Positive kernels for the spin-1 chain with XX couplings 3/(4r² − 1)

Each site n ∈ ℤ has a spin Sₙ of length 1 (ħ = 1), and

H = Σₙ Σᵣ J(r) (SˣₙSˣₙ₊ᵣ + SʸₙSʸₙ₊ᵣ),

with J(r) = 3/(4r² − 1) for every r ≥ 1. Bound the ground-state energy per site, e, with no cut-off on the range.

Bounds are rounded outwards (lower ones down, upper ones up), and each term of a lower bound is rounded down. Gaps and percentages come from the printed numbers.

For a block of ℓ adjacent spins with total spin T, let Q(ℓ) = (Tˣ)² + (Tʸ)² ≥ 0. Summed over positions, it holds each pair at distance r < ℓ with weight 2(ℓ − r), and each [(Sˣₙ)² + (Sʸₙ)²] with weight ℓ. Since J = 1, 1/5, 3/35, 1/21, 1/33, 3/143, … is convex, the numbers a(ℓ) = [J(ℓ − 1) − 2J(ℓ) + J(ℓ + 1)]/2 are positive: a(4) = 4/385, a(5) = 4/1001, a(6) = 4/2145, a(7) ≈ 0.000987, …. Per site, the sum of a(ℓ)Q(ℓ) over ℓ ≥ 4 is ½G(0) [(Sˣₙ)² + (Sʸₙ)²] + Σᵣ G(r) [SˣₙSˣₙ₊ᵣ + SʸₙSʸₙ₊ᵣ], where G equals J for r ≥ 3 and continues inwards along a straight line, G(2) = 13/105, G(1) = 17/105 and G(0) = 1/5. G is called a positive kernel because this operator is nonnegative.

Taking that operator out of H leaves J − G = 88/105 at r = 1 and 8/105 at r = 2, and the self-energy −(1/10) [(Sˣₙ)² + (Sʸₙ)²]. This is the sum of the translates of

K = (44/105) (Sˣ₁Sˣ₂ + Sʸ₁Sʸ₂ + Sˣ₂Sˣ₃ + Sʸ₂Sʸ₃) + (8/105) (Sˣ₁Sˣ₃ + Sʸ₁Sʸ₃) − (1/30) [(Sˣ₁)² + (Sʸ₁)² + (Sˣ₂)² + (Sʸ₂)² + (Sˣ₃)² + (Sʸ₃)²],

and so at least K's lowest level per site. The sectors of K begin at −1.0959 for total Sᶻ = 0 (7 states), −1.017 for ±1 (6), −0.689 for ±2 (3) and −0.1 for ±3 (1). So e ≥ −1.0959.

A matrix-product state of bond dimension 24, with blocks of over 49 spins bounded piecewise by Cauchy–Schwarz, gives e ≤ −0.982. It has ⟨Q(4)⟩ = 1.31, ⟨Q(5)⟩ = 2.20, ⟨Q(6)⟩ = 1.77, ⟨Q(7)⟩ = 2.59 and ⟨Q(12)⟩ = 3.09. Its Σ a(ℓ)⟨Q(ℓ)⟩ over 4 ≤ ℓ ≤ 49 is 0.034, which is 30% of the gap from −0.982 down to −1.0959.

Using only blocks with ℓ ≥ 6 gives G(0), …, G(4) ≈ 0.07692, 0.0676, 0.0583, 0.04895, 0.0396, so J − G ≈ 0.9324, 0.1417, 0.0368, 0.0080. Sharing each remaining term unevenly among its copies on five spins gives

K = 0.2 (Sˣ₁Sˣ₂ + Sʸ₁Sʸ₂) + 0.2662 (Sˣ₂Sˣ₃ + Sʸ₂Sʸ₃) + 0.2662 (Sˣ₃Sˣ₄ + Sʸ₃Sʸ₄) + 0.2 (Sˣ₄Sˣ₅ + Sʸ₄Sʸ₅) + 0.1 (Sˣ₁Sˣ₃ + Sʸ₁Sʸ₃) − 0.0583 (Sˣ₂Sˣ₄ + Sʸ₂Sʸ₄) + 0.1 (Sˣ₃Sˣ₅ + Sʸ₃Sʸ₅) + 0.0184 (Sˣ₁Sˣ₄ + Sʸ₁Sʸ₄) + 0.0184 (Sˣ₂Sˣ₅ + Sʸ₂Sʸ₅) + 0.008 (Sˣ₁Sˣ₅ + Sʸ₁Sʸ₅) + 0.05 [(Sˣ₁)² + (Sʸ₁)²] − 0.1 [(Sˣ₂)² + (Sʸ₂)²] + 0.0615 [(Sˣ₃)² + (Sʸ₃)²] − 0.1 [(Sˣ₄)² + (Sʸ₄)²] + 0.05 [(Sˣ₅)² + (Sʸ₅)²].

The lowest sectors of K begin at −1.02063 for total Sᶻ = 0, −1.012 for ±1, −0.964 for ±2 and −0.807 for ±3. So e ≥ −1.0207 − 0.0003 (rounding of the couplings) = −1.021.

Below, couplings that fit in a cluster are bounded by minimizing over density matrices with equal left and right marginals. The longer ones are each set to their least value, about −1.414 J(r), or absorbed in a kernel that equals J at those distances. It is the straight line, or an optimized one that may hold any squares of weighted sums of 25 adjacent spins. A gap is the distance to −0.982 as a fraction of |e| ≈ 0.982.

spins | ΣJ beyond the cluster | bond by bond | gap | straight line | gap | optimized | gap | its time
3 | 0.30 | −1.398 | 42% | −1.081 | 10% | −1.064 | 8.4% | 0.09 s
4 | 0.21 | −1.374 | 40% | −1.049 | 6.8% | −1.041 | 6.0% | 0.1 s
5 | 0.17 | −1.221 | 24% | −1.020 | 3.9% | −1.014 | 3.3% | 0.4 s

Altogether −1.014 ≤ e ≤ −0.982. The lower bound comes from the table's optimized entry for five spins, by a separate certificate that is not printed. On five spins the optimized kernel leaves a gap of 0.032, 7.5 times smaller than the 0.239 from bounding far bonds one by one. The kernels there, and the uncertified means of SˣₙSˣₙ₊ᵣ + SʸₙSʸₙ₊ᵣ, are:

r | J | straight-line G | optimized G | mean with the optimized G | in the trial state
0 | – | 0.077 | 0.050 | – | –
1 | 1.0 | 0.068 | 0.036 | −1.148 | −1.112
2 | 0.20 | 0.058 | 0.028 | 0.959 | 0.868
3 | 0.086 | 0.049 | 0.025 | −0.959 | −0.774
4 | 0.048 | 0.040 | 0.026 | 1.148 | 0.707